Twelve strictly correlated electrons in a dome-shaped cloud

In continuous three-dimensional space, twelve electrons have a density ρ ∝ (1 − r²/4)^(3/2) for r < 2. Pairs at distance d repel with w = 1/d. V is the least mean repulsion of any plan, a joint distribution of the 12 positions with density ρ.

Bounds on V are rounded outwards (lower ones down, upper ones up), and percentages come from the printed numbers unless stated otherwise.

A first bound uses only ∫r²ρ = 12·1.5 = 18. As Σ_{i<j} d² = 12Σ|r_i|² − |Σr_i|², the mean d² of the 66 pairs is at most (2/11)·18 ≈ 3.27, and since w is falling and convex in d², V is at least 66 times w at that d²: V ≥ 36.4.

Upper bounds. The mean number N(r) within r is 1, 2, … at r = 0.597, 0.767, 0.893, 1.00, 1.10, 1.19, 1.28, 1.36, 1.46, 1.56, 1.68. Cut ρ into 2400 thin shells of equal weight, deal them into 200 equally likely configurations, optimize each one's angles and rotate it at random. Placing electrons at N(r) = t, 1 + t, 2 + t, … for 0 < t < 1 gives V ≤ 41.778, the zigzag t, 2 − t, 2 + t, 4 − t, 4 + t, … gives 41.724, and annealing the deal gives 41.707 (10 s).

Lower bounds. Suppose w ≥ g = u(r) + u(r′) + Σ_{l≤L} K_l(r, r′) P_l(cos θ) at all radii and mutual angles θ, where each kernel K_l is positive semidefinite. Summed over all pairs and self-pairs, its term is a sum of squared multipole moments, which average at least those of ρ (zero for l > 0). So V ≥ 11∫ρu + ½∬ρρK₀ − ½Σ∫ρK_l(r, r). A semidefinite program finds g in 20 radial splines, and interval arithmetic checks it everywhere, lowering it slightly where needed. Gaps to the best plan are relative to its repulsion:
L | unknowns | V ≥ | gap | time | g at r = r′ = 1.2
0 | 210 | 29.987 | 28% | 5 s | 0.417
1 | 420 | 39.190 | 6.0% | 6 s | 0.588 + 0.256 cos θ
2 | 630 | 40.993 | 1.7% | 8 s | 0.641 + 0.336 cos θ + 0.112 P₂
3 | 840 | 41.612 | 0.23% | 9 s | 0.675 + 0.399 cos θ + 0.186 P₂ + 0.061 P₃
4 | 1050 | 41.663 | 0.11% | 10 s | 0.688 + 0.423 cos θ + 0.219 P₂ + 0.086 P₃ + 0.019 P₄
6 | 1470 | no gain | 0.11% | 16 s | 0.689 + 0.425 cos θ + 0.220 P₂ + 0.087 P₃ + 0.020 P₄
Terms of g under 0.0005 in size are left out.

So 41.663 ≤ V ≤ 41.707. What follows is uncertified. In the best plan, multipole fluctuations account for 5% of the unrounded gap (l = 1), 9% (l = 2), 5% (l = 3) and 9% (l = 4). The rest is any other l, w − g on the plan's pairs, and discretization.

The bound's derivative approximates the Kantorovich potential v = δV/δρ; a trap −v would balance the repulsion. The last three columns are averages over the best plan, for an electron at r and for the count within r:
r | N(r) | ρ | v − v(1.8) | r² × outward force | distance to nearest neighbour | count's variance
0.34 | 0.19 | 1.2 | 4.14 | 0.18 | 1.0 | 0.16
0.5 | 0.60 | 1.1 | 3.85 | 0.53 | 1.0 | 0.24
0.74 | 1.82 | 0.97 | 3.24 | 1.58 | 1.1 | 0.15
0.89 | 2.97 | 0.87 | 2.78 | 2.55 | 1.1 | 1.02
1 | 4.00 | 0.79 | 2.42 | 3.34 | 1.1 | 0.16
1.1 | 5.04 | 0.71 | 2.09 | 4.04 | 1.1 | 0.83
1.2 | 6.14 | 0.62 | 1.76 | 4.71 | 1.2 | 0.35
1.3 | 7.28 | 0.53 | 1.43 | 5.36 | 1.2 | 0.69
1.5 | 9.44 | 0.35 | 0.814 | 6.68 | 1.2 | 1.34
1.6 | 10.36 | 0.26 | 0.527 | 7.18 | 1.2 | 0.23
1.7 | 11.11 | 0.18 | 0.256 | 7.61 | 1.3 | 0.45
1.8 | 11.64 | 0.10 | 0 | 8.02 | 1.4 | 0.23

How closely the rounded series for g follow w at r = r′ = 1.2:
θ | w | L = 1 | L = 2 | L = 4
15° | 3.192 | 0.835 | 1.066 | 1.376
30° | 1.610 | 0.810 | 1.002 | 1.220
45° | 1.089 | 0.769 | 0.907 | 1.019
60° | 0.833 | 0.716 | 0.795 | 0.829
75° | 0.684 | 0.654 | 0.683 | 0.683
90° | 0.589 | 0.588 | 0.585 | 0.586
105° | 0.525 | 0.522 | 0.509 | 0.523
120° | 0.481 | 0.460 | 0.459 | 0.481
150° | 0.431 | 0.366 | 0.420 | 0.431
180° | 0.417 | 0.332 | 0.417 | 0.417

Each program's dual is a relaxed pair distribution. In any plan 12 + 2⟨Σ_{i<j} P_l(cos θ)⟩ is a mean square, but these distributions need to keep it nonnegative only for l ≤ L:
l | L = 1 | L = 2 | L = 4 | plan
1 | 0.2 | 0.1 | 0.03 | 0.1
2 | −50 | 0.9 | 1.3 | 1.4
3 | 29 | −41 | 0.8 | 0.7
4 | 53 | 62 | 0.8 | 1.8
5 | −7 | 2.8 | 21 | 23
6 | −16 | 35 | 30 | 21

Some of the plan's configurations, as radii and angles from the outermost, with their repulsion before rounding:
1.9 at 0°, 1.4 at 174°, 1.4 at 78°, 1.3 at 111°, 1.3 at 96°, 1.3 at 93°, 1.1 at 120°, 1.1 at 121°, 0.93 at 49°, 0.87 at 52°, 0.85 at 50°, 0.27 at 156°: repulsion 41.9
1.7 at 0°, 1.7 at 85°, 1.5 at 102°, 1.5 at 167°, 1.3 at 115°, 1.2 at 66°, 1.2 at 110°, 1.0 at 68°, 0.91 at 53°, 0.91 at 129°, 0.72 at 45°, 0.39 at 135°: repulsion 41.6
1.7 at 0°, 1.7 at 84°, 1.5 at 172°, 1.5 at 102°, 1.2 at 68°, 1.2 at 112°, 1.2 at 113°, 1.0 at 65°, 0.86 at 52°, 0.85 at 128°, 0.71 at 47°, 0.47 at 132°: repulsion 41.6
1.7 at 0°, 1.7 at 83°, 1.6 at 172°, 1.5 at 100°, 1.2 at 66°, 1.2 at 109°, 1.2 at 116°, 1.1 at 68°, 0.84 at 54°, 0.84 at 128°, 0.64 at 45°, 0.53 at 132°: repulsion 41.7
1.7 at 0°, 1.7 at 86°, 1.5 at 99°, 1.5 at 174°, 1.3 at 69°, 1.3 at 114°, 1.2 at 110°, 1.1 at 64°, 0.77 at 49°, 0.77 at 128°, 0.73 at 51°, 0.58 at 129°: repulsion 41.6